Borromean windows of AAABB and its parts, in Gaussian wells

Particles move in the three-dimensional continuum at zero total momentum, with H = Σkᵢpᵢ² + gΣxᵢⱼ v(rᵢⱼ), p = −i∇ and v(r) = −exp(−r²). Here k = ħ²/2m is 1/10 for A and 1 for B, and x is 0.091 for AA, 1 for AB and 0 for BB. Like particles are bosons. For AAA, AAB, ABB, AAAB, AABB and AAABB, numbered as written, bound the critical g above which H has negative spectrum. Which can be bound while none of their parts is?

Bounds are rounded outwards (lower ones down, upper ones up), which can only narrow a proved window. The table's ratios come from the printed bounds, and are also rounded outwards.

Counting nodes at zero energy shows that p² + gv first binds at g₀ ∈ [2.684, 2.6841]. So a pair binds at g₀(kᵢ + kⱼ)/x, which is in [5.898, 5.900] for AA and [2.952, 2.953] for AB.
If the kinetic energy T is at least Σaᵢⱼpᵢⱼ², with each pᵢⱼ conjugate to rᵢⱼ, then H ≥ 0 for g ≤ g₀ min(a/x). The naive shares (kᵢ + kⱼ)/(number of bodies − 1) drop each pair's overall motion, and Hall and Post's (kᵢ + kⱼ)(mᵢ + mⱼ)/Σm do not. Better still, take a simplex with squared edges Dᵢⱼ, put (Dⱼₗ − Dᵢₗ)/2Dᵢⱼ of each spectator's pₗ into pᵢⱼ, match T whenever pᵢ = −pⱼ and the rest vanish, and tune D until a is nearly proportional to x. Shares and their equations are exact rationals, used unrounded, and decimals of a/x are rounded down. In the other direction, a trial state has negative energy above g = ⟨T⟩/⟨−Σxv⟩.

AAA. For AA, the naive a/x = 1.098 gives 2.947, and Hall and Post's 1.465 gives 3.932. A Gaussian with ⟨r²⟩ ≈ 3.00 has ⟨T⟩ ≤ 0.3001 and ⟨Σxv⟩ ≤ −0.05253, so its energy is negative from g = 5.713.

AAB. For AA and AB, the naive a/x = (1.098, 11/20) gives 1.476, and Hall and Post's (2.093, 0.5761) gives 1.546. Edges D₁₂ = 23 and D₁₃ = 38 give p₁₂ = (p₁ − p₂)/2 and p₁₃ = (p₁ − p₃)/2 + (15/76)p₂. Matching needs
a₁₂ + 0.1832 a₁₃ ≈ 0.2
(1/4) a₁₂ + 1.4863 a₁₃ ≈ 1.1
so T ≈ 0.06649 p₁₂² + 0.7289 (p₁₃² + p₂₃²). Now a/x ≥ (0.7306, 0.7288), and nothing binds up to 1.956. A Gaussian with ⟨r²⟩ ≈ (1.94, 3.10) has ⟨T⟩ ≤ 1.136 and ⟨Σxv⟩ ≤ −0.3987, so its energy is negative from g = 2.850.

ABB. For AB, the naive a/x = 11/20 gives 1.476, and Hall and Post's 1.008 gives 2.705. Edges D₁₂ = 32 and D₂₃ = 61 give p₁₂ = (p₁ − p₂)/2 + (29/64)p₃ and p₂₃ = (p₂ − p₃)/2. Matching needs
1.0022 a₁₂ + (1/4) a₂₃ ≈ 1.1
1.8169 a₁₂ + a₂₃ ≈ 2
so T ≈ 1.095 (p₁₂² + p₁₃²) + 0.01060 p₂₃². Now a/x ≥ 1.094, and nothing binds up to 2.936. A Gaussian with ⟨r²⟩ ≈ (3.00, 5.73) has ⟨T⟩ ≤ 1.647 and ⟨Σxv⟩ ≤ −0.3848, so its energy is negative from g = 4.281.

AAAB. For AA and AB, the naive a/x = (0.7326, 11/30) gives 0.984, and Hall and Post's (1.417, 0.3903) gives 1.047. Edges D₁₂ = 21 and D₁₄ = 32 give p₁₂ = (p₁ − p₂)/2 and p₁₄ = (p₁ − p₄)/2 + (11/64)(p₂ + p₃). Matching needs
(3/2) a₁₂ + 0.2153 a₁₄ ≈ 0.2
(1/2) a₁₂ + 1.9028 a₁₄ ≈ 1.1
so T ≈ 0.05232 (p₁₂² + p₁₃² + p₂₃²) + 0.5643 (p₁₄² + p₂₄² + p₃₄²). Now a/x ≥ (0.5749, 0.5643), and nothing binds up to 1.514. A Gaussian with ⟨r²⟩ ≈ (2.14, 3.14) has ⟨T⟩ ≤ 1.378 and ⟨Σxv⟩ ≤ −0.6229, so its energy is negative from g = 2.213.

AABB. For AA and AB, the naive a/x = (0.7326, 11/30) gives 0.984, and Hall and Post's (1.998, 11/20) gives 1.476. Edges D₁₂ = 37, D₁₃ = 81 and D₃₄ = 140 give p₁₂ = (p₁ − p₂)/2, p₁₃ = (p₁ − p₃)/2 + (22/81)p₂ + (59/162)p₄ and p₃₄ = (p₃ − p₄)/2. Matching needs
a₁₂ + 0.2087 a₁₃ ≈ 0.2
(1/4) a₁₂ + 1.6224 a₁₃ + (1/4) a₃₄ ≈ 1.1
2.9873 a₁₃ + a₃₄ ≈ 2
so T ≈ 0.06062 p₁₂² + 0.6680 (p₁₃² + p₁₄² + p₂₃² + p₂₄²) + 0.004535 p₃₄². Now a/x ≥ (0.6661, 0.6679), and nothing binds up to 1.787. A Gaussian with ⟨r²⟩ ≈ (1.50, 3.10, 5.32) has ⟨T⟩ ≤ 2.034 and ⟨Σxv⟩ ≤ −0.7770, so its energy is negative from g = 2.618.

AAABB. For AA and AB, the naive a/x = (0.5494, 11/40) gives 0.738, and Hall and Post's (1.373, 0.3781) gives 1.014. Edges D₁₂ = 25, D₁₄ = 49 and D₄₅ = 80 give p₁₂ = (p₁ − p₂)/2, p₁₄ = (p₁ − p₄)/2 + (12/49)(p₂ + p₃) + (31/98)p₅ and p₄₅ = (p₄ − p₅)/2. Matching needs
(3/2) a₁₂ + 0.2603 a₁₄ ≈ 0.2
(1/2) a₁₂ + 2.1537 a₁₄ + (1/4) a₄₅ ≈ 1.1
3.9983 a₁₄ + a₄₅ ≈ 2
so T ≈ 0.04662 (p₁₂² + p₁₃² + p₂₃²) + 0.4997 (p₁₄² + p₁₅² + p₂₄² + p₂₅² + p₃₄² + p₃₅²) + 0.002081 p₄₅². Now a/x ≥ (0.5122, 0.4996), and nothing binds up to 1.340. A Gaussian with ⟨r²⟩ ≈ (1.70, 3.15, 5.09) has ⟨T⟩ ≤ 2.329 and ⟨Σxv⟩ ≤ −1.186, so its energy is negative from g = 1.964.

Sums of correlated Gaussians (their number and time in brackets) give upper bounds. A cluster also has negative spectrum once any part of it does, which gives the better upper bound 2.953 for ABB (from AB). The last column is the critical g relative to the g at which one of the cluster's pairs first binds, so it is at most 1.
cluster | critical g ≥ | ≤, small basis | ≤, large basis | ratio
AAA | 3.932 | 4.688 (8, 0.2 s) | 4.683 (32, 1.9 s) | [0.666, 0.794]
AAB | 1.956 | 2.334 (8, 0.2 s) | 2.329 (32, 1.1 s) | [0.662, 0.789]
ABB | 2.936 | 2.969 (8, 0.1 s) | 2.955 (32, 0.6 s) | [0.994, 1.000]
AAAB | 1.514 | 1.911 (6, 0.2 s) | 1.906 (28, 2.9 s) | [0.512, 0.646]
AABB | 1.787 | 2.158 (10, 0.2 s) | 2.154 (48, 5.4 s) | [0.605, 0.730]
AAABB | 1.340 | 1.700 (6, 0.6 s) | 1.694 (28, 11 s) | [0.453, 0.574]
AAA is bound with no bound part for 4.683 < g ≤ 5.898. AAB is bound with no bound part for 2.329 < g ≤ 2.952. For ABB no window below the pair's 2.952 is proved. AAAB is bound with no bound part for 1.906 < g ≤ 1.956. AABB has negative spectrum before any pair does, but AAB is only excluded up to 1.956, so which of them binds first is undecided. AAABB has negative spectrum before any pair does, but AAAB is only excluded up to 1.514, so which of them binds first is undecided.